Excited levels of the Cornell potential for strangeonium, bounded by tangent power laws

In the continuum in three dimensions, H = −2∇² + V(r), in GeV and GeV⁻¹, for two quarks of mass 0.5, with V(r) = −0.6/r + 0.15r. A level (n,ℓ) has n radial nodes and angular momentum ℓ. Bound (0,5), (1,4), (4,0), (0,8), (3,4), (6,0), (2,8), (0,12) and (8,1), with errors relative to each level's kinetic energy.

Bounds are rounded outwards (lower ones down, upper ones up). Errors and gaps come from the printed numbers.

Here V′ = 0.6/r² + 0.15 is positive, and V″ = −1.2/r³. If V is a convex function of h(r), each tangent c + a h lies below V and bounds every level from below, by min–max. Concavity gives upper bounds. Any contact radius t is valid. The tables round the best t, and give the tangent's a and c, the level in the potential a h, and the bound that results. Errors are measured from the middle of the node count's intervals, in the last table.

For h = −1/r, rV″ + 2V′ = 0.3 is positive, so V is convex in h. Then a = 0.6 + 0.15t² and c = 0.3t. The Coulomb levels give E ≥ c − 0.125a²/N², with N = n + ℓ + 1. This is best where t³V′ = 0.6t + 0.15t³ equals 4N².
level | N | t | a | c | level of a h | lower | error
(0,5) | 6 | 9.7 | 14.714 | 2.9100 | −0.7517 | 2.158 | 11%
(1,4) | 6 | 9.7 | 14.714 | 2.9100 | −0.7517 | 2.158 | 32%
(4,0) | 5 | 8.6 | 11.694 | 2.5800 | −0.6837 | 1.896 | 86%
(0,8) | 9 | 12.8 | 25.176 | 3.8400 | −0.9781 | 2.861 | 7.9%
(3,4) | 8 | 11.8 | 21.49 | 3.540 | −0.902 | 2.63 | 52%
(6,0) | 7 | 10.8 | 18.096 | 3.240 | −0.835 | 2.40 | 90%
(2,8) | 11 | 14.7 | 33.01 | 4.410 | −1.126 | 3.28 | 30%
(0,12) | 13 | 16.4 | 40.944 | 4.9200 | −1.2399 | 3.680 | 5.5%
(8,1) | 10 | 13.8 | 29.166 | 4.140 | −1.063 | 3.07 | 86%

For h = r², rV″ − V′ = −1.8/r² − 0.15 is negative, so V is concave in h. Then a = 0.3/t³ + 0.075/t and c = 0.075t − 0.9/t. The oscillator gives E ≤ c + M√(2a), with M = 4n + 2ℓ + 3. This is best where t³V′ = 0.6t + 0.15t³ equals M².
level | M | t | a | c | level of a h | upper | error
(0,5) | 13 | 10.3 | 0.0075561 | 0.6851 | 1.5981 | 2.284 | 4.6%
(1,4) | 15 | 11.3 | 0.0068451 | 0.7679 | 1.7551 | 2.523 | 11%
(4,0) | 19 | 13.3 | 0.0057666 | 0.9298 | 2.0405 | 2.971 | 24%
(0,8) | 19 | 13.3 | 0.0057666 | 0.9298 | 2.0405 | 2.971 | 3.0%
(3,4) | 23 | 15.1 | 0.005054 | 1.073 | 2.312 | 3.39 | 16%
(6,0) | 27 | 16.9 | 0.004500 | 1.214 | 2.561 | 3.78 | 23%
(2,8) | 27 | 16.9 | 0.004500 | 1.214 | 2.561 | 3.78 | 10%
(0,12) | 27 | 16.9 | 0.00450002 | 1.2142 | 2.5615 | 3.776 | 2.1%
(8,1) | 37 | 21 | 0.003604 | 1.532 | 3.141 | 4.68 | 22%

For h = r, V″ = −1.2/r³ is negative, so V is concave in h. Then a = 0.6/t² + 0.15 and c = −1.2/t. By scaling, E ≤ c + 2ε(0.5a)^(2/3), where ε is a node-count bound for −∇² + r.
level | ε | t | a | c | level of a h | upper | error
(0,5) | 6.4931 | 10.1 | 0.15588178 | −0.1188119 | 2.3695124 | 2.2508 | 0.38%
(1,4) | 6.9993 | 10.9 | 0.1550501 | −0.11009 | 2.54515 | 2.4351 | 1.0%
(4,0) | 7.9442 | 12.5 | 0.15384 | −0.0960 | 2.8737 | 2.778 | 4.7%
(0,8) | 8.3982 | 13.2 | 0.1534435 | −0.09091 | 3.03269 | 2.9418 | 0.15%
(3,4) | 9.1684 | 14.4 | 0.15289 | −0.0833 | 3.3029 | 3.220 | 1.1%
(6,0) | 10.041 | 15.8 | 0.15240 | −0.0759 | 3.6095 | 3.534 | 3.3%
(2,8) | 10.383 | 16.3 | 0.1522583 | −0.07362 | 3.73010 | 3.6565 | 0.44%
(0,12) | 10.645 | 16.7 | 0.1521514 | −0.071856 | 3.822431 | 3.75058 | 0.078%
(8,1) | 12.4 | 19.5 | 0.151578 | −0.0615 | 4.4414 | 4.380 | 1.7%

A validated node count gives the true levels. They are shown with the gap between the best bounds above, the uncertified kinetic energy and mean radius, and the local power 1 + rV″/V′ there:
level | E between | envelope gap | ⟨T⟩ | ⟨r⟩ | power
(0,5) | 2.24777 and 2.24778 | 12% | 0.791 | 10.1 | 0.92
(1,4) | 2.42653 and 2.42654 | 33% | 0.851 | 10.9 | 0.93
(4,0) | 2.7326 and 2.7327 | 91% | 0.974 | 12.4 | 0.95
(0,8) | 2.94029 and 2.94030 | 8.0% | 1.01 | 13.2 | 0.96
(3,4) | 3.2073 and 3.2074 | 53% | 1.11 | 14.4 | 0.96
(6,0) | 3.4934 and 3.4935 | 93% | 1.22 | 15.7 | 0.97
(2,8) | 3.65103 and 3.65104 | 30% | 1.24 | 16.3 | 0.97
(0,12) | 3.749594 and 3.749595 | 5.6% | 1.27 | 16.7 | 0.97
(8,1) | 4.3545 and 4.3546 | 88% | 1.49 | 19.5 | 0.98

Of the eight steps between these levels in order of energy, the envelopes prove (4,0) < (0,8) and (2,8) < (0,12). Convexity in −1/r itself (Baumgartner–Grosse–Martin) puts (1,4) above (0,5), in fact by 0.18.